Weighted clusters for the spin-1/2 Heisenberg model on the honeycomb lattice

Spins 1/2 sit on the infinite honeycomb lattice. Its 2D cell has two sites (A1, A2), and A2(−1,0) is A2 shifted by (−1,0) cells. Each cell's three bonds are equivalent, with J = 1: A1–A2, A1–A2(−1,0), A1–A2(0,−1).
H = Σ J Sᵢ·Sⱼ counts each bond once, with ħ = 1. Bound the ground-state energy per site, e.

Bounds are rounded outwards (lower ones down, upper ones up), and a tiny safety margin can shift even round values. Gaps and percentages come from the printed numbers.

Let c be the mean of ⟨S·S⟩ over the bonds. Then e = 1.5 c. Adding angular momenta shows 3c ≥ −5/4 on a three-arm star (A1, A2, A2(−1,0), A2(0,−1)). Multiplying by 0.5 gives e ≥ −0.6250.

Any state bounds e from above. These repeat a unit along the given cell vectors, perhaps with commuting or disjoint gates on top, so that interval arithmetic can evaluate them on the infinite lattice.
optimized unit | repeated by | e ≤
two unentangled spins | (1,0) (0,1) | −0.375 + 10⁻⁶
two spins with 3 commuting gates exp(−iθSᶻSᶻ), one a bond, in local axes | (1,0) (0,1) | −0.5191
one 16-site cluster | (3,−2) (1,2) | −0.5102
one 16-site cluster joined by four 4-site gates | (3,−2) (1,2) | −0.5380

For Anderson's cluster bound, spread one cell's total coupling, 3 for c, over the matching terms in a cluster, to make an operator W. Averaged over its symmetry copies, ⟨W⟩ = 2e in the ground state, so e ≥ λ/2 for its lowest eigenvalue λ. The weights can be tuned, and other terms added with weights that cancel over equivalent places, since neither changes that average. These are six of 38 clusters tried with tuned weights, each the best trade-off of bound and simplicity in its size range, except IV, picked as a weaker contrast:
I, A1 with its three neighbours: A1, A2, A2(−1,0), A2(0,−1)
II, A1 with its three neighbours and four further sites: A1, A2, A2(−1,0), A2(0,−1), A1(1,−1), A1(−1,1), A1(−1,0), A1(0,−1)
III, A1 with its three neighbours and six further sites: A1, A2, A2(−1,0), A2(0,−1), A1(1,0), A1(−1,0), A1(0,1), A1(0,−1), A1(1,−1), A1(−1,1)
IV, a hexagon with its six neighbours: A1, A2, A1(1,0), A2(1,−1), A1(1,−1), A2(0,−1), A1(0,1), A1(0,−1), A2(1,0), A2(−1,0), A1(2,−1), A2(1,−2)
V, A1 with its three neighbours and nine further sites: A1, A2, A2(−1,0), A2(0,−1), A1(−1,0), A1(0,−1), A2(−1,−1), A1(1,−1), A1(−1,1), A1(1,0), A1(0,1), A2(−2,0), A2(0,−2)
VI, a bond with its four neighbours and ten further sites: A1, A2, A1(1,0), A1(0,1), A2(−1,0), A2(0,−1), A1(−1,0), A1(0,−1), A2(1,0), A2(0,1), A1(1,1), A2(−1,−1), A1(1,−1), A1(−1,1), A2(1,−1), A2(−1,1)

The table has certified lower bounds on e, with the number of free weights in brackets. The gap is from a row's best bound to the best trial state's energy, relative to that energy's magnitude, 0.5380.
cluster | sites | bonds | equal weights | tuned weights | added pair terms | added four-site terms | gap | seconds
I | 4 | 3 | −0.6251 | none free | none free | none free | 16% | <0.1
II | 8 | 7 | −0.6361 | −0.5982 (3) | −0.5719 (10) | −0.5700 (43) | 5.9% | 0.3
III | 10 | 9 | −0.6059 | −0.5810 (1) | −0.5697 (4) | −0.5692 (17) | 5.8% | 0.4
IV | 12 | 12 | −0.6454 | −0.5848 (1) | −0.5699 (3) | −0.5690 (13) | 5.8% | 1
V | 13 | 13 | −0.6129 | −0.5786 (6) | −0.5690 (34) | not run | 5.8% | 3
VI | 16 | 19 | −0.6171 | −0.5745 (5) | −0.5627 (26) | not run | 4.6% | 26
On VI, tuned weights close 54% of the gap from −0.6171 and added pair terms 15%.

Number the sites of V from 1 to 13. Each row's terms share its weight evenly.
for | terms | equal weight | mean in a ground state of that W | tuned weight
c | 1–2 | 3/13 | −0.282 | 0.5
c | 1–3, 1–4 | 6/13 | −0.335 | 1.07
c | 2–10, 2–11 | 6/13 | −0.458 | 0.33
c | 3–5, 4–6 | 6/13 | −0.251 | 0.49
c | 3–9, 4–8 | 6/13 | −0.559 | 0.38
c | 5–7, 6–7 | 6/13 | −0.376 | 0.14
c | 5–12, 6–13 | 6/13 | −0.536 | 0.09
Equal weights let c be −0.559 on 3–9 but −0.251 on the equivalent 3–5. Tuning gives these two terms the weights 0.19 and 0.25, and both means become −0.386 in a mixture of the tuned W's lowest states. For total Sᶻ = 1/2, 3/2, 5/2, 7/2, 9/2, W's lowest levels are −1.1571, −1.1441, −1.1186, −1.0361, −0.7274, and no other sector goes below the least of them. With these rounded weights, interval Cholesky factorization proves W ≥ −1.1571, so e ≥ −0.5786.

That optimum still tells apart operators that the lattice makes equivalent. Added terms equalize the set below, the best of up to four tried, using eleven of the 28 further free weights.
added terms | mean beforehand | weight
S·S on 1–5, 1–6 | 0.183 | −0.231
S·S on 1–8, 1–9 | 0.192 | −0.108
S·S on 1–10, 1–11 | 0.187 | −0.209
S·S on 2–3, 2–4 | 0.192 | 0.027
S·S on 3–4 | 0.190 | −0.023
S·S on 3–7, 4–7 | 0.205 | 0.083
S·S on 3–12, 4–13 | 0.215 | 0.099
S·S on 5–6 | 0.196 | −0.033
S·S on 5–9, 6–8 | 0.240 | 0.218
S·S on 7–12, 7–13 | 0.235 | 0.038
S·S on 8–10, 9–11 | 0.217 | 0.001
S·S on 10–11 | 0.250 | 0.138
The seven earlier weights are now 0.513, 1.049, 0.353, 0.483, 0.381, 0.107, 0.114. With this rounding, W ≥ −1.1388, so e ≥ −0.5694, a gain of 0.0092. The table's −0.5690 comes from a separate certificate, with all 34 free weights tuned to seven decimals.

The best lower bound is the table's entry for VI with added pair terms, whose certificate isn't printed. So −0.5627 ≤ e ≤ −0.5380, which is 0.1630 to 0.1877 below the unentangled state's −0.375. Quantum Monte Carlo on 968 sites at temperature 1/40 gives an uncertified −0.5446 ± 0.0001, 73% of the way from the lower bound to the upper.